Frustrating spins 1 on a 9-site fragment of the face-centred cubic lattice

All 9 sites have spin s = 1. H = Σ J Sᵢ·Sⱼ over 14 bonds:
J = 1 on 1–2, 1–5, 2–3, 2–4, 2–6, 5–7, 5–8, 5–9
J = x on 2–5, 3–6, 4–6, 6–9, 7–9, 8–9
As x rises from 0, bound the first point x* at which the ground state's total spin changes.

Bounds are rounded outwards (lower ones down, upper ones up), and the intercepts and slopes of the states' lines are rounded up. Percentages come from the printed bounds.

Write H = A + xB. For x ≤ 0, Lieb–Mattis applies to the sublattices {1,3,4,6,7,8,9} and {2,5}, of spins 7×1 = 7 and 2×1 = 2, so S = 5. Let E be the lowest energy with S = 5, and F that of the other 9 sectors. Certified diagonalization (0.4 s) gives, at x = 0:
S | multiplets | energy ≥ | slope ⟨B⟩ ≤
1 | 603 | −8.698 | 2.583
2 | 750 | −9.032 | 3.062
3 | 672 | −9.345 | 3.733
4 | 468 | −9.642 | 4.582
5 | 258 | −9.926 | 5.599
6 | 111 | −6.216 | 5.824
7 | 36 | −2.114 | 5.665
8 | 8 | 2.697 | 6.001
The 2 sectors left out have energy ≥ −8.289.

Split B into solvable pieces, with S(…) summing spins:
  0.5 S₆·S(3,4,9) ≥ −0.5×1×(3 + 1) = −2; likewise S₉·S(6,7,8)
  0.5 S₆·S(3,4) ≥ −0.5×1×(2 + 1) = −1.5; likewise S₉·S(7,8)
  S₂·S₅ ≥ −1×(1 + 1) = −2
Pairs in several pieces get their full J: 2×0.5 = 1 on 3–6, 6–9 (and pairs equivalent by symmetry). So B ≥ −2×2 − 2×1.5 − 2 = −9. By Weyl, F ≥ −9.642 − 9x while E's state at x = 0 gives E ≤ −9.925 + 5.599x, so x* ≥ 0.283/14.599 ≥ 0.0193.

E and F are concave, so they lie above their chords and below their states' lines ⟨A⟩ + x⟨B⟩. The spin holds while one of E's lines is under F's chords, and has changed once one of F's lines is under E's chords. A coarse scan first finds the spin changed at x = 0.5, so start there.
x = 0.5: E ≥ −7.235 with line −9.711 + 4.954x, and F ≥ −9.162 (S = 2) with line −6.915 − 4.492x.
  −9.925 + 5.599x minus F's chord is −0.283 at 0 and 2.0365 at 0.5, so x* ≥ 0.5×0.283/2.3195 ≥ 0.061.
  −6.915 − 4.492x minus E's chord is 3.011 at 0 and −1.926 at 0.5, so x* ≤ 0.5×3.011/4.937 ≤ 0.31.
x = 0.2: E ≥ −8.818 with line −9.911 + 5.471x, and F ≥ −8.887 (S = 4) with line −9.352 + 2.33x.
  −9.911 + 5.471x minus F's chord is −0.269 at 0 and 0.0702 at 0.2, so x* ≥ 0.2×0.269/0.3392 ≥ 0.158.
  −9.352 + 2.33x minus E's chord is 0.574 at 0 and −0.068 at 0.2, so x* ≤ 0.2×0.574/0.642 ≤ 0.179.
x = 0.17: E ≥ −8.982 with line −9.9159 + 5.4942x, and F ≥ −8.9643 (S = 4) with line −9.4527 + 2.8737x.
  [0, 0.17] is safe: at worst, at 0.17, −8.981 < −8.965.
  −9.9159 + 5.4942x minus F's chord is −0.017586 at 0.17 and 0.06994 at 0.2, so x* ≥ 0.17 + 0.03×0.017586/0.087526 ≥ 0.1760.
  −9.4527 + 2.8737x minus E's chord is 0.017829 at 0.17 and −0.05996 at 0.2, so x* ≤ 0.17 + 0.03×0.017829/0.077789 ≤ 0.1769.
x = 0.1773: E ≥ −8.9419 with line −9.915 + 5.4886x, and F ≥ −8.9438 (S = 4) with line −9.4288 + 2.7361x.
  −9.915 + 5.4886x minus F's chord is −0.017638 at 0.17 and 0.00192878 at 0.1773, so x* ≥ 0.17 + 0.0073×0.017638/0.01956678 ≥ 0.1765.
  −9.4288 + 2.7361x minus E's chord is 0.018337 at 0.17 and −0.00178947 at 0.1773, so x* ≤ 0.17 + 0.0073×0.018337/0.02012647 ≤ 0.1767.

So 0.1765 ≤ x* ≤ 0.1767. The width is 0.11% of the lower end, and Weyl's bound reached 11% of that end. To first order in x, S = 4 would cross at (−9.642 + 9.926)/(5.599 − 4.582) ≈ 0.279. Classical spins start to cant near 0.161. Further diagonalization finds a ground state with S = 4 at x = 0.178; S = 2 at x = 0.5; S = 1 at x = 1, 1.5, 2, 3, 5 and 10.